Blume–Emery–Griffiths model on the lattice of coupled ladders, with J₁, J₁′, J₂, J₃, K₁ and D

The infinite lattice of coupled ladders has sites (0,0), (3,0), repeated with periods (0,3) and (7,0), with metric R² = x² + y². Each site has a spin S = 0 or ±1, and H = Σ J SᵢSⱼ + Σ K Sᵢ²Sⱼ² + Σ D Sᵢ², counting each pair once, with couplings labelled by symmetry class.

class | R² | example | pairs per site
1 | 9 | (0,0) to (0,3) | 1
1′ | 9 | (0,0) to (3,0) | 1/2
2 | 16 | (−4,0) to (0,0) | 1/2
3 | 18 | (0,0) to (3,3) | 1

Bound the ground-state energy per site, E₀, for (J₁, J₁′, J₂, J₃, K₁, D) = (−5, −5, 1, 4, 1, 5), (4, 3, 1, 3, 4, 1) and (20, −15, 5, −8, 20, −2).

With spatial averages Q = ⟨S²⟩, C = ⟨SᵢSⱼ⟩ and X = ⟨Sᵢ²Sⱼ²⟩, the energy per site is E = J₁C₁ + (1/2)J₁′C₁′ + (1/2)J₂C₂ + J₃C₃ + K₁X₁ + DQ. An inequality that holds in every state of a small cluster can be averaged over all the cluster's symmetry images. That makes it a linear constraint on these moments in any configuration, periodic or not. Below, a, b, c, … are the values on a cluster's sites, in order, and brackets give the classes of their pairs. Each step adds a constraint that the last optimum violates, and minimizes E again. The steps were picked from a wider search, with the final certificate known.

For (−5, −5, 1, 4, 1, 5), E = 5Q − 5C₁ − (5/2)C₁′ + (1/2)C₂ + 4C₃ + X₁. Term by term, E ≥ −12 at the moments (Q, C₁, C₁′, C₂, C₃, X₁) = (0, 1, 1, −1, −1, 0).
On the pair a (0,0), b (0,3) [in class 1], the integer N = a−b has ⟨N⟩ = 0 and ⟨N²⟩ = 2Q − 2C₁, so N(N−1) ≥ 0 gives L₁ = Q − C₁ ≥ 0. It was −1 at the last optimum; now linear programming gives E ≥ −7 at (0, 0, 1, −1, −1, 0).
On (0,0), (3,0) [in class 1′], (a−b)(a−b−1) ≥ 0 gives L₂ = Q − C₁′ ≥ 0. It was −1, but (1, 1, 1, −1, −1, 0) still reaches −7.
On the sites of L₁, −ab + a²b² ≥ 0 in all 3² states, so L₃ = −C₁ + X₁ ≥ 0. It was −1; now E ≥ −6 at (1, 1, 1, −1, −1, 1).
On the right triangle a (0,0), b (3,0), c (0,3) [ac in class 1; ab in 1′; bc in 3], (3a−b−2c)(3a−b−2c−1) ≥ 0 gives L₄ = 7Q − 6C₁ − 3C₁′ + 2C₃ ≥ 0. It was −4; now E ≥ −10/3 at (1, 1/3, 1, −1, −1, 1/3).
On the sites of L₁, −a² − b² + a²b² ≥ −1 in all 3² states, so L₅ = 1 − 2Q + X₁ ≥ 0. It was −2/3; now E ≥ −13/4 at (1/2, 0, 1/2, −1, −1, 0).
On (0,0), (3,3) [in class 3], a² + b² + 2ab ≥ 0 in all 3² states, so L₆ = Q + C₃ ≥ 0. It was −1/2; now E ≥ −8/3 at (1, 1, −1/3, −1, −1, 1).
On the sites of L₄, a² + c² − ab − ac + bc − a²c² ≥ 0 in all 3³ states, so L₇ = 2Q − C₁ − C₁′ + C₃ − X₁ ≥ 0. It was −2/3; now E ≥ −5/4 at (1/2, 0, 1/2, −1, −1/2, 0).
On (−4,0), (0,0) [in class 2], a² + b² + 2ab ≥ 0 in all 3² states, so L₈ = Q + C₂ ≥ 0. It was −1/2; now E ≥ −1 at (1/2, 0, 1/2, −1/2, −1/2, 0).
The certificate is E + 1 = (5/2)L₃ + L₅ + (3/2)L₆ + (5/2)L₇ + (1/2)L₈, in which no term is negative. From above, a search of periodic cells suggests S = −1 where x ≡ 0 mod 7; otherwise S = +1 (2-site cell). Per cell SᵢSⱼ sums to 2 over 2, −1 over 1, −1 over 1 and −2 over 2 pairs, and the moments are (1, 1, −1, −1, −1, 1), so E₀ = −1.
Relative to the ordering energy (a uniformly random configuration’s energy minus this one’s), 34/9 + 1 = 43/9, the gap went 230%, 126%, 126%, 105%, 49%, 47%, 35%, 5.2%, 0, and dropping one constraint reopens it to 21% (L₃), 21% (L₅), 16% (L₆), 35% (L₇) or 5.2% (L₈).

For (4, 3, 1, 3, 4, 1), E = Q + 4C₁ + (3/2)C₁′ + (1/2)C₂ + 3C₃ + 4X₁. With L₁ to L₈, E ≥ −27/4 at (1/2, −1, −1, −1/2, −1/2, 0).
On the sites of L₁, ab + a²b² ≥ 0 in all 3² states, so L₉ = C₁ + X₁ ≥ 0. It was −1; now E ≥ −4 at (1, −1, −1, −1, −1, 1).
On the sites of L₄, b² + c² + ab + ac + 2bc ≥ 0 in all 3³ states, so L₁₀ = 2Q + C₁ + C₁′ + 2C₃ ≥ 0. It was −2; now E ≥ −5/4 at (1/2, 0, −1, −1/2, 0, 0).
The certificate is E + 5/4 = (5/4)L₅ + (1/2)L₈ + (5/2)L₉ + (3/2)L₁₀ + (1/4)X₁. Take S = −1 where x + 7y ≡ 3 mod 14; S = +1 for 7; otherwise S = 0 (4-site cell). Per cell SᵢSⱼ sums to 0 over 4, 0 over 2, −1 over 2 and −2 over 4 pairs, and the moments are (1/2, 0, 0, −1/2, −1/2, 0), so E₀ = −5/4.
Relative to the ordering energy, 22/9 + 5/4 = 133/36, the gap went 149%, 74%, 0, and dropping one constraint reopens it to 34% (L₅), 6.8% (L₈), 68% (L₉) or 74% (L₁₀). The simpler choice of S = 0 everywhere has moments (0, 0, 0, 0, 0, 0), so the certificate's nonzero term is L₅ = 1, and it lies (5/4)·1 = 5/4 above the lower bound.

For (20, −15, 5, −8, 20, −2), E = −2Q + 20C₁ − (15/2)C₁′ + (5/2)C₂ − 8C₃ + 20X₁. With L₁ to L₁₀, E ≥ −20 at (1, −1, 1, −1, 1, 1).
On the sites of L₄, (a−2b+c)(a−2b+c−1) ≥ 0 gives L₁₁ = 3Q + C₁ − 2C₁′ − 2C₃ ≥ 0. It was −2; now E ≥ −25/2 at (1, −1, 0, −1, 1, 1).
On the sites of L₄, (a−3b+2c)(a−3b+2c−1) ≥ 0 gives L₁₂ = 7Q + 2C₁ − 3C₁′ − 6C₃ ≥ 0. It was −1; now E ≥ −37/3 at (1, −1, 1/3, −1, 2/3, 1).
On the sites of L₄, a² + c² − ab + ac − bc − a²c² ≥ 0 in all 3³ states, so L₁₃ = 2Q + C₁ − C₁′ − C₃ − X₁ ≥ 0. It was −1; now E ≥ −134/15 at (3/5, −1/5, 1/3, −3/5, 7/15, 1/5).
On the sites of L₄, 2b² − 2ab + ac − 2bc + a²c² ≥ 0 in all 3³ states, so L₁₄ = 2Q + C₁ − 2C₁′ − 2C₃ + X₁ ≥ 0. It was −2/5; now E ≥ −25/3 at (2/3, −1/3, 0, −2/3, 2/3, 1/3).
On the sites of L₄, b² + c² − ab + ac − 2bc ≥ 0 in all 3³ states, so L₁₅ = 2Q + C₁ − C₁′ − 2C₃ ≥ 0. It was −1/3; now E ≥ −49/6 at (2/3, −1/3, 1/3, −2/3, 1/3, 1/3).
On the square a (0,0), b (3,0), c (0,3), d (3,3) [ac, bd in 1; ab, cd in 1′; ad, bc in 3], N = a−b+c−d has ⟨N⟩ = 0 and ⟨N²⟩ = 4Q + 4C₁ − 4C₁′ − 4C₃, so N(N−1) ≥ 0 gives L₁₆ = Q + C₁ − C₁′ − C₃ ≥ 0. It was −1/3; now E ≥ −25/4 at (1/2, 0, 0, −1/2, 1/2, 0).
The certificate is E + 25/4 = (5/8)L₃ + (25/4)L₅ + (5/2)L₈ + (105/8)L₉ + (1/2)L₁₅ + 7L₁₆. Take S = −1 at (0,0), (3,3); S = +1 at (−4,0), (7,3); otherwise S = 0, with periods (0,6), (14,0) (8-site cell). Per cell SᵢSⱼ sums to 0 over 8, 0 over 4, −2 over 4 and 4 over 8 pairs, which matches the optimum, so E₀ = −25/4.
Relative to the ordering energy, 68/9 + 25/4 = 497/36, the gap went 99.6%, 45%, 44%, 19%, 15%, 14%, 0, and dropping one constraint reopens it to 45% (L₅), 9.1% (L₈), 91% (L₉), 0.60% (L₁₅) or 14% (L₁₆). Dropping just L₃ costs nothing. For general couplings the multipliers are (2J₃ + 4K₁ + 2D − 4J₁ − 2J₁′ − J₂)/8 on L₃, (J₂ − 2J₃ − 2D)/4 on L₅, J₂/2 on L₈, (4J₁ + 2J₁′ − J₂ + 2J₃ + 4K₁ + 2D)/8 on L₉, (J₁′ − 2J₃)/2 on L₁₅ and J₃ − J₁′ on L₁₆. Varying J₁′ alone, the proof holds for −16 ≤ J₁′ ≤ −25/2. Above −25/2 the structure is beaten by S = −1 where 2x + 7y ≡ 0, 13 mod 14; otherwise S = +1 (4-site cell), with moments (1, −1, −1, −1, 1, 1).

The searches whose results were kept took 0.07 s, with candidate clusters and inequalities already listed.